A sum of squares for the Hubbard model on two triangles that share a side

The operator cᵢσ removes an electron of spin σ, with nᵢσ = c†ᵢσcᵢσ and nᵢ = nᵢ↑ + nᵢ↓. Summing over both spins, over all sites and over the bonds 1–2, 1–3, 2–3, 2–4, 3–4, H = −Σ t(c†ᵢσcⱼσ + h.c.) + Σ U nᵢ↑nᵢ↓. There are N particles. Enclose the lowest eigenvalue E₀ for
  (a) t = 3 on 2–3 and 1 elsewhere; U = 1; N = 4
  (b) t = 2 on 2–3 and −1 elsewhere; U = 3; N = 4

Bounds are rounded outwards (lower ones down, upper ones up). Unless stated otherwise, percentages come from the rounded numbers as printed.

(a) The aim is to write the energy as a constant plus squares A†A, whose means cannot be negative. H is unchanged by complex conjugation, ↑ ↔ ↓ and the site permutations (1 4) and (2 3). Average the ground state over the group that these generate, and write ≃ between operators that then have equal means. Then H ≃ −16c†₁↑c₂↑ − 12c†₂↑c₃↑ + 2n₁↑n₁↓ + 2n₂↑n₂↓. Take
  A₁ = 11c†₂↑ + 10c†₃↑ + 9c†₄↑ − n₂↓c†₂↑
    A₁†A₁ = 302 − 121n₂↑ − 21n₂↓ − 100n₃↑ − 81n₄↑ + 21n₂↑n₂↓ − (110c†₂↑c₃↑ + 99c†₂↑c₄↑ + 90c†₃↑c₄↑ − 10n₂↓c†₂↑c₃↑ − 9n₂↓c†₂↑c₄↑ + h.c.) ≃ 302 − 81n₁↑ − 242n₂↑ − 378c†₁↑c₂↑ − 220c†₂↑c₃↑ + 21n₂↑n₂↓ + 18n₂↑c†₁↓c₂↓ + 20n₂↑c†₂↓c₃↓
  A₂ = c†₄↑ − n₄↓c†₄↑
    A₂†A₂ = 1 − n₄↑ − n₄↓ + n₄↑n₄↓ ≃ 1 − 2n₁↑ + n₁↑n₁↓
  A₃ = 3n₂↓ − 4n₃↓ − 4c†₂↓c₃↓ + 5c†₃↓c₂↓ − 2n₃↑n₃↓
    A₃†A₃ = 34n₂↓ + 32n₃↓ − 65n₂↓n₃↓ + 20n₃↑n₃↓ − 12n₂↓n₃↑n₃↓ − (32c†₂↓c₃↓ + 10n₃↑c†₂↓c₃↓ + h.c.) ≃ 66n₂↑ − 64c†₂↑c₃↑ + 20n₂↑n₂↓ − 65n₂↑n₃↑ − 20n₂↑c†₂↓c₃↓ − 12n₂↑n₂↓n₃↑
  (Σn − 4) ≃ −4 + 4n₁↑ + 4n₂↑, whose mean is 0
Let W = A₁†A₁ + 48A₂†A₂ + A₃†A₃ + 44(Σn − 4), and compare it with the energy term by term:
operator | coefficient in W | in 24H
c†₁↑c₂↑ | −378 | −384
c†₂↑c₃↑ | −220 − 64 = −284 | −288
n₁↑n₁↓ | 48 | 48
n₂↑n₂↓ | 21 + 20 = 41 | 48
n₂↑ | −242 + 66 + 44·4 = 0 | 0
n₂↑c†₂↓c₃↓ | 20 − 20 = 0 | 0
n₁↑ | −81 + 48·(−2) + 44·4 = −1 | 0
n₂↑c†₁↓c₂↓ | 18 | 0
n₂↑n₃↑ | −65 | 0
n₂↑n₂↓n₃↑ | −12 | 0
1 | 302 + 48 + 44·(−4) = 174 | 0
So 24H ≃ W − 174 + n₁↑ − 6c†₁↑c₂↑ − 4c†₂↑c₃↑ + 7n₂↑n₂↓ + 65n₂↑n₃↑ − 18n₂↑c†₁↓c₂↓ + 12n₂↑n₂↓n₃↑. As ⟨W⟩ ≥ 0 and products of n's have means in [0, 1] and the other terms in [−½, ½], E₀ ≥ (−174 − 3 − 2 − 9)/24 = −47/6 ≥ −7.8334.

For an upper bound, fill the orthogonal orbitals (−1, 0, 0, 1) and (1, 2, 2, 1) with both spins. Then γᵢⱼ = ⟨c†ᵢcⱼ⟩ for one spin is the sum of vᵢvⱼ/|v|² over the orbitals v, so γ₁₁ = γ₄₄ = 3/5, γ₂₂ = γ₃₃ = γ₂₃ = 2/5, γ₁₂ = γ₁₃ = γ₂₄ = γ₃₄ = 1/5. By Wick's theorem, ⟨nᵢnⱼ⟩ = γᵢᵢγⱼⱼ − γᵢⱼ², without the last term for opposite spins, so ⟨n₁↑n₁↓⟩ = ⟨n₄↑n₄↓⟩ = 9/25, ⟨n₂↑n₂↓⟩ = ⟨n₃↑n₃↓⟩ = 4/25. This gives −16·(1/5) − 12·(2/5) = −8 from the hopping and 2·(9/25) + 2·(4/25) = 26/25 from the interaction. So ⟨H⟩ = −6.96.

Hence −7.8334 ≤ E₀ ≤ −6.96, a gap of 11% of the energy that the trial state gains by hopping (8). Numerically (uncertified) E₀ ≈ −7.0574, so the lower bound has 89% of the slack. Of the unrounded lower bound's slack in the ground state, in shares rounded to add up, the squares in turn hold 11%, 23%, 4%, and the leftover terms 62%.

(b) Average as before. Then H ≃ 16c†₁↑c₂↑ − 8c†₂↑c₃↑ + 6n₁↑n₁↓ + 6n₂↑n₂↓. Take
  A₁ = 13c†₁↑ − 6c†₂↑ − 6c†₃↑ − 8n₁↓c†₁↑
    A₁†A₁ = 241 − 169n₁↑ − 144n₁↓ − 36n₂↑ − 36n₃↑ + 144n₁↑n₁↓ + (78c†₁↑c₂↑ + 78c†₁↑c₃↑ − 36c†₂↑c₃↑ − 48n₁↓c†₁↑c₂↑ − 48n₁↓c†₁↑c₃↑ + h.c.) ≃ 241 − 313n₁↑ − 72n₂↑ + 312c†₁↑c₂↑ − 72c†₂↑c₃↑ + 144n₁↑n₁↓ − 192n₁↑c†₁↓c₂↓
  A₂ = 11c†₂↑ + 12c†₃↑ − 9c†₄↑ − 4n₃↓c†₃↑
    A₂†A₂ = 346 − 121n₂↑ − 144n₃↑ − 80n₃↓ − 81n₄↑ + 80n₃↑n₃↓ − (132c†₂↑c₃↑ − 99c†₂↑c₄↑ − 108c†₃↑c₄↑ − 44n₃↓c†₂↑c₃↑ + 36n₃↓c†₃↑c₄↑ + h.c.) ≃ 346 − 81n₁↑ − 345n₂↑ + 414c†₁↑c₂↑ − 264c†₂↑c₃↑ + 80n₂↑n₂↓ − 72n₂↑c†₁↓c₂↓ + 88n₂↑c†₂↓c₃↓
  A₃ = 8 − 5n₁↑ − 5n₃↑ + 5c†₂↑c₁↑ − 5c†₂↑c₃↑ + 2c†₃↑c₁↑ + 8n₂↑n₂↓ − 2n₃↑n₃↓
    A₃†A₃ = 64 − 26n₁↑ − 30n₃↑ − 25n₁↑n₂↑ + 46n₁↑n₃↑ + 192n₂↑n₂↓ − 25n₂↑n₃↑ − 8n₃↑n₃↓ − 80n₁↑n₂↑n₂↓ + 20n₁↑n₃↑n₃↓ − 80n₂↑n₂↓n₃↑ − 32n₂↑n₂↓n₃↑n₃↓ + (40c†₁↑c₂↑ − 19c†₁↑c₃↑ − 40c†₂↑c₃↑ + 15n₁↑c†₂↑c₃↑ + 25n₂↑c†₁↑c₃↑ + 40n₂↓c†₁↑c₂↑ − 40n₂↓c†₂↑c₃↑ − 25n₃↑c†₁↑c₂↑ − 4n₃↓c†₁↑c₃↑ + 16n₂↑n₂↓c†₁↑c₃↑ − 10n₃↑n₃↓c†₁↑c₂↑ + h.c.) ≃ 64 − 26n₁↑ − 30n₂↑ + 42c†₁↑c₂↑ − 80c†₂↑c₃↑ + 21n₁↑n₂↑ + 184n₂↑n₂↓ − 25n₂↑n₃↑ + 30n₁↑c†₂↑c₃↑ + 72n₂↑c†₁↓c₂↓ − 80n₂↑c†₂↓c₃↓ − 60n₁↑n₂↑n₂↓ − 80n₂↑n₂↓n₃↑ + 12n₂↑n₂↓c†₁↑c₃↑ − 32n₂↑n₂↓n₃↑n₃↓
  A₄ = 2c†₄↓c₂↓ + 2c†₄↓c₃↓ − n₃↑n₃↓ + 6n₄↑n₄↓
    A₄†A₄ = 4n₂↓ + 4n₃↓ − 4n₂↓n₄↓ + n₃↑n₃↓ − 4n₃↓n₄↓ + 36n₄↑n₄↓ − 12n₃↑n₃↓n₄↑n₄↓ + (4c†₂↓c₃↓ + 12n₄↑c†₂↓c₄↓ + 12n₄↑c†₃↓c₄↓ − 4n₄↓c†₂↓c₃↓ − 2n₃↑n₃↓c†₂↓c₄↓ + h.c.) ≃ 8n₂↑ + 8c†₂↑c₃↑ + 36n₁↑n₁↓ − 8n₁↑n₂↑ + n₂↑n₂↓ + 48n₁↑c†₁↓c₂↓ − 8n₁↑c†₂↑c₃↑ − 4n₂↑n₂↓c†₁↑c₃↑ − 12n₁↑n₁↓n₂↑n₂↓
  (Σn − 4) ≃ −4 + 4n₁↑ + 4n₂↑, whose mean is 0
Let W = A₁†A₁ + A₂†A₂ + A₃†A₃ + 4A₄†A₄ + 105(Σn − 4):
operator | in W | in 48H
c†₁↑c₂↑ | 312 + 414 + 42 = 768 | 768
c†₂↑c₃↑ | −72 − 264 − 80 + 4·8 = −384 | −384
n₁↑n₁↓ | 144 + 4·36 = 288 | 288
n₂↑n₂↓ | 80 + 184 + 4 = 268 | 288
n₁↑ | −313 − 81 − 26 + 105·4 = 0 | 0
n₂↑ | −72 − 345 − 30 + 4·8 + 105·4 = 5 | 0
n₁↑c†₁↓c₂↓ | −192 + 4·48 = 0 | 0
n₂↑c†₂↓c₃↓ | 88 − 80 = 8 | 0
n₂↑c†₁↓c₂↓ | −72 + 72 = 0 | 0
n₁↑n₂↑ | 21 + 4·(−8) = −11 | 0
n₁↑c†₂↑c₃↑ | 30 + 4·(−8) = −2 | 0
n₁↑n₂↑n₂↓ | −60 | 0
n₂↑n₂↓n₃↑ | −80 | 0
n₂↑n₂↓c†₁↑c₃↑ | 12 + 4·(−4) = −4 | 0
n₂↑n₃↑ | −25 | 0
n₂↑n₂↓n₃↑n₃↓ | −32 | 0
n₁↑n₁↓n₂↑n₂↓ | 4·(−12) = −48 | 0
1 | 241 + 346 + 64 + 105·(−4) = 231 | 0
So 48H ≃ W − 231 − 5n₂↑ + 11n₁↑n₂↑ + 20n₂↑n₂↓ + 25n₂↑n₃↑ + 2n₁↑c†₂↑c₃↑ − 8n₂↑c†₂↓c₃↓ + 60n₁↑n₂↑n₂↓ + 80n₂↑n₂↓n₃↑ + 4n₂↑n₂↓c†₁↑c₃↑ + 48n₁↑n₁↓n₂↑n₂↓ + 32n₂↑n₂↓n₃↑n₃↓. Thus E₀ ≥ (−231 − 5 − 1 − 4 − 2)/48 = −81/16 = −5.0625.

For an upper bound, fill the orthogonal orbitals (−1, 0, 0, 1) and (−1, 2, 2, −1) with both spins. Then γ₁₁ = γ₄₄ = 3/5, γ₂₂ = γ₃₃ = γ₂₃ = 2/5, γ₁₂ = γ₁₃ = γ₂₄ = γ₃₄ = −1/5. By Wick's theorem, ⟨n₁↑n₁↓⟩ = ⟨n₄↑n₄↓⟩ = 9/25, ⟨n₂↑n₂↓⟩ = ⟨n₃↑n₃↓⟩ = 4/25. This gives 16·(−1/5) − 8·(2/5) = −32/5 from the hopping and 6·(9/25) + 6·(4/25) = 78/25 from the interaction. So ⟨H⟩ = −3.28.

Hence −5.0625 ≤ E₀ ≤ −3.28, a gap of 28% of the energy that the trial state gains by hopping (6.4). Numerically E₀ ≈ −3.9781, so the lower bound has 61% of the slack. The squares hold 4%, 18%, 17%, 27%, and the leftover terms 34%.